Densest packings on the stuffed kagome lattice that avoid given separations

The infinite stuffed kagome lattice consists of the integer points (x, y), of type A where x and y are both even and B elsewhere, with metric R² = x² + xy + y². Each site has an occupation n = 0 or 1. Pairs fall into symmetry classes, and no two particles may form a pair of an excluded class.

class | R² | example | pairs per site
1′ | 1 | (1,0) to (0,1), B–B | 3/2
2 | 3 | (0,0) to (1,1), A–B | 3/2
2′ | 3 | (−1,0) to (0,1), B–B | 3/2
3 | 4 | (0,1) to (2,1), B–B, ends share no class-1 neighbours | 3/2
3′ | 4 | (0,0) to (2,0), A–A | 3/4
4 | 7 | (0,0) to (2,1), A–B | 3

Bound the greatest density θ of this hard-core gas, over all configurations, when the excluded classes are {2, 2′, 3}, {1′, 2, 2′, 3}, {1′, 2, 2′, 3, 3′} or {1′, 2, 2′, 3, 3′, 4}.

An inequality that holds in every state of a small cluster can be averaged over all the cluster's symmetry images. That makes it a linear constraint on θ = ⟨n⟩ in any configuration, periodic or not. Below, a, b, c, … are the values on a cluster's sites, in order, and brackets give the classes of their pairs. In terms of the densities on each type of site, θ = (θ_A + 3θ_B)/4.

Excluding {2, 2′, 3}.
On the pair a (−1,0), b (0,1) [types BB; excluded], ⟨(1−a)(1−b)⟩ = 1 − 2θ_B ≥ 0. Hence θ ≤ 5/8.
On (0,0), (1,1) [types AB; excluded], ⟨(1−a)(1−b)⟩ = 1 − θ_A − θ_B ≥ 0. With the constraints so far, θ ≤ 1/2.
On the 14-site cluster a (1,−2), b (−1,−1), c (0,−1), d (1,−1), e (2,−1), f (−1,0), g (0,0), k (1,0), l (2,0), m (−2,1), o (−1,1), p (0,1), r (1,1), s (−1,2) [types BBBBBBABABBBBB], add these lines, whose means follow the arrows:
  −3l − 13g → −16θ_A
  −2f − 5(d + p) − 6(a + b + e + m + r + s) → −48θ_B
  cg + go − 2kl → 0, in a further class 1, with R² = 1
  2(cf + fo) − (cd + ek + kr + op) → 0, in a further class 1′, with R² = 1
  2fk − (cp + do) → 0, in a further class 3″, with R² = 4
  3(al + ls) − 3(cl + lo) → 0, in a further class 4, with R² = 7
Over 218 allowed states the least sum is −18, so 9 − 8θ_A − 24θ_B ≥ 0. With the constraints so far, θ ≤ 9/32.
With particles only at (0,−2), (−2,0), (0,0), (1,0), (3,0), (0,1), (0,3), (3,3), (0,4), with periods (4,−4), (2,6) (32-site cell), θ = 9/32 is attained.

Excluding {1′, 2, 2′, 3}.
On (2,0), (0,1), (1,2) [types ABB; all pairs excluded], only one particle fits, so 1 − θ_A − 2θ_B ≥ 0. That gains nothing yet.
On a (2,−2), b (0,−1), c (1,−1), d (2,−1), e (3,−1), f (−1,0), g (0,0), k (1,0), l (2,0), m (3,0), o (−1,1), p (0,1), r (1,1), s (2,1), t (−2,2), u (−1,2), v (0,2), w (1,2), β (2,2), γ (−1,3), ζ (0,3) [types ABBBBBABABBBBBABABABB], add:
  −2(a + t + β) → −6θ_A
  −3(c + d + o + s + u + w) − 4(k + p + r) → −30θ_B
  2(ac + ad + ot + sβ + tu + wβ) − 2(bg + el + fg + lm + vγ + vζ) → 0, in class 1
  cs + cu + do + dw + ow + su − (bu + cm + df + ew + oζ + sγ) → 0, in a further class 4′, with R² = 7
Over 1,956 allowed states the least sum is −8, so 4 − 3θ_A − 15θ_B ≥ 0. With the constraints so far, θ ≤ 5/18.
With particles only at (0,0), (4,0), (0,1), (3,1), (0,2), (2,2), (0,4), (2,4), (3,4), (4,4), with periods (6,0), (0,6) (36-site 3×3 cell), θ = 5/18 is attained.

Excluding {1′, 2, 2′, 3, 3′}.
On (0,0), (2,0), (0,2) [types AAA; all pairs excluded], only one particle fits, so 1 − 3θ_A ≥ 0. With the constraints so far, θ ≤ 7/30.
On a (1,−1), b (2,−1), c (3,−1), d (0,0), e (1,0), f (2,0), g (3,0), k (0,1), l (2,1), m (3,1), o (0,2), p (1,2), r (2,2) [types BBBABABBBBABA], add:
  d + r − 2(f + o) → −2θ_A
  −(a + k + m + p) − 2(e + l) → −8θ_B
  2(ef + fl) + ko + op − (ad + de + dk + lr + mr + pr) → 0, in class 1
  ao + bo + go + mo − (cd + cr + dl + er) → 0, in class 4
  2(al + em) − (ag + bm + bp + gk) → 0, in class 4′
Over 101 allowed states the least sum is −2, so 1 − θ_A − 4θ_B ≥ 0. With the constraints so far, θ ≤ 5/24.
With particles only at (3,−2), (0,−1), (0,0), (6,0), (0,1), (3,1), (2,2), (1,3), (0,6), (1,6), with periods (4,4), (−4,8) (48-site 2√3×2√3 cell), θ = 5/24 is attained.

Excluding {1′, 2, 2′, 3, 3′, 4}.
On a (3,−2), b (1,−1), c (2,−1), d (0,0), e (1,0), f (0,1), g (1,1), k (2,1), l (3,1), m (0,2), o (1,2) [types BBBABBBBBAB], add:
  −2(d + m) → −4θ_A
  −3(c + k) − 6(b + e + g + o) → −30θ_B
  2(bd + de + gm + mo) − 4(df + fm) → 0, in class 1
  3(bk + co) − 3(ak + cl) → 0, in class 4′
  6bo − 6al → 0, in a further class 5′, with R² = 9
Over 40 allowed states the least sum is −6, so 3 − 2θ_A − 15θ_B ≥ 0. With the constraints so far, θ ≤ 1/5.
On a (3,−2), b (1,−1), c (2,−1), d (0,0), e (1,0), f (2,0), g (1,1), k (2,1), l (3,1), m (0,2), o (1,2) [types BBBABABBBAB], add:
  −4(d + f + m) → −12θ_A
  3(e + g) − 2(c + k) − 4(b + o) → −6θ_B
  4(bd + mo) + 2(cf + fk) − 3(de + ef + fg + gm) → 0, in class 1
  2(bk + co) − 2(ak + cl) → 0, in class 4′
  4bo − 4al → 0, in class 5′
Over 38 allowed states the least sum is −4, so 2 − 6θ_A − 3θ_B ≥ 0. With the constraints so far, θ ≤ 3/16.
With particles only at (0,0), (3,1), (1,3), with periods (4,0), (0,4) (16-site 2×2 cell), θ = 3/16 is attained.

excluded classes | sites in the largest cluster that the bound uses | upper bound | packing's density | gap relative to that density
{2, 2′, 3} | 14 | 9/32 | 9/32 | 0
{1′, 2, 2′, 3} | 21 | 5/18 | 5/18 | 0
{1′, 2, 2′, 3, 3′} | 13 | 5/24 | 5/24 | 0
{1′, 2, 2′, 3, 3′, 4} | 11 | 3/16 | 3/16 | 0